Bounds along a uniform stretch of Be₂H⁷⁺ (line)

Two electrons move in the continuum around fixed nuclei: Be(1), Be(2) and H lie on a line in that order, with spacing R. In atomic units Ĥ = h₁ + h₂ + 1/r₁₂ + 22/R, with h = −∇²/2 − 4/r_Be(1) − 4/r_Be(2) − 1/r_H, and the last term of Ĥ is the Coulomb energy among the centres. The point group is C∞v, of whose rotations about the z axis only multiples of 45° are used to sort the states. Enclose the lowest singlet and triplet at R = 0.5, 0.8 and 1.5, and the two-electron levels between those sizes.

Bounds are rounded outwards (lower ones down, upper ones up), with a²L rounded down and the tangents' coefficients up. Gaps come from the printed numbers.

Certified lower bounds on the lowest few levels of h are:

R | 1σ | 2σ | 3σ | 1π
0.5 | −19.089 | −12.330 | −6.937 | −7.970
0.8 | −15.062 | −12.193 | −6.174 | −6.840
1.5 | −11.417 | −10.961 | −5.490 | −5.205

The electrons' repulsion is positive, so filling those levels gives a lower bound, called bare. Bazley's bound restores part of the repulsion, by the Cauchy–Schwarz inequality 1/r₁₂ ≥ (Q r₁₂ Q)⁻¹ on a set Q of orbital pairs. Correlated Gaussians give the upper bound. If that lies below Bazley's bound ρ on the next level of the same symmetry (or a later one, if several are treated together), their residual, weighted by the inverse kinetic energy, gives a third lower bound (Temple and Lehmann). The lowest singlet has no node and so is totally symmetric, while for other spins the lower bounds are taken over every symmetry and Gaussians are tried in the likeliest. The leading configurations' weights are uncertified. These first tables omit the Coulomb energy among the centres, and give in brackets the gap to the upper bound as a share of the trial function's mean electron repulsion W.

R | lowest singlet found | W | bare | Bazley | ρ | best enclosure
0.5 | ¹Σ⁺ (1σ)² 99% | 2.437 | −38.178 | −35.803 (6.9%) | −29.038 | [−35.6342072, −35.6341695] (0.0015%)
0.8 | ¹Σ⁺ (1σ)² 98% | 1.799 | −30.124 | −28.297 (6.4%) | −25.033 | [−28.1827700, −28.1826870] (0.0046%)
1.5 | ¹Σ⁺ (1σ)² 44%, 1σ 2σ 41% | 0.749 | −22.834 | −21.771 (2.6%) | −20.516 | [−21.752021, −21.751890] (0.017%)

R | lowest triplet found | W | bare | Bazley | ρ | best enclosure
0.5 | ³Σ⁺ 1σ 2σ over 99% | 1.537 | −31.419 | −29.886 (2.2%) | −24.96 | [−29.853006, −29.852897] (0.0071%)
0.8 | ³Σ⁺ 1σ 2σ over 99% | 1.196 | −27.255 | −26.062 (2.3%) | −20.322 | [−26.0343603, −26.0343223] (0.0032%)
1.5 | ³Σ⁺ 1σ 2σ over 99% | 0.683 | −22.378 | −21.693 (1.7%) | −15.97 | [−21.6811304, −21.6811154] (0.0022%)

R | triplet − singlet with Bazley's bounds | with the best
0.5 | [5.7481695, 5.950103] | [5.7811635, 5.7813102]
0.8 | [2.1206870, 2.2626777] | [2.1483267, 2.1484477]
1.5 | [0.058890, 0.0898846] | [0.0707596, 0.0709056]

Scaling lengths by R turns R²Ĥ into a kinetic energy plus R times a fixed potential, so for the total energy R²E is concave. At each size a, adding the centres' unrounded energy gives totals L ≤ E ≤ U. Chords of a²L bound R²E from below, and the trial function, of kinetic energy T, gives the tangent a²T + a(U − T)R from above. U is raised by 0.0001, which covers the rounding of T for R ≥ a/2.

a | singlet [L, U] | T | a²L | tangent | halfway to the next size
0.5 | [8.3657, 8.3660] | 18.1823 | 2.0914 | 4.5456 − 4.9081R | E(0.65) ∈ [1.9, 3.3]
0.8 | [−0.6828, −0.6825] | 14.2616 | −0.4370 | 9.1275 − 11.9552R | E(1.15) ∈ [−6.2, −3.4]
1.5 | [−7.0854, −7.0851] | 15.4465 | −15.9422 | 34.7547 − 33.7974R | —

a | triplet [L, U] | T | a²L | tangent | halfway to the next size
0.5 | [14.1469, 14.1473] | 21.4691 | 3.5367 | 5.3673 − 3.6609R | E(0.65) ∈ [5.2, 7.0]
0.8 | [1.4656, 1.4658] | 18.2093 | 0.9379 | 11.6540 − 13.3948R | E(1.15) ∈ [−5.7, −2.8]
1.5 | [−7.0145, −7.0143] | 16.0409 | −15.7827 | 36.0921 − 34.5828R | —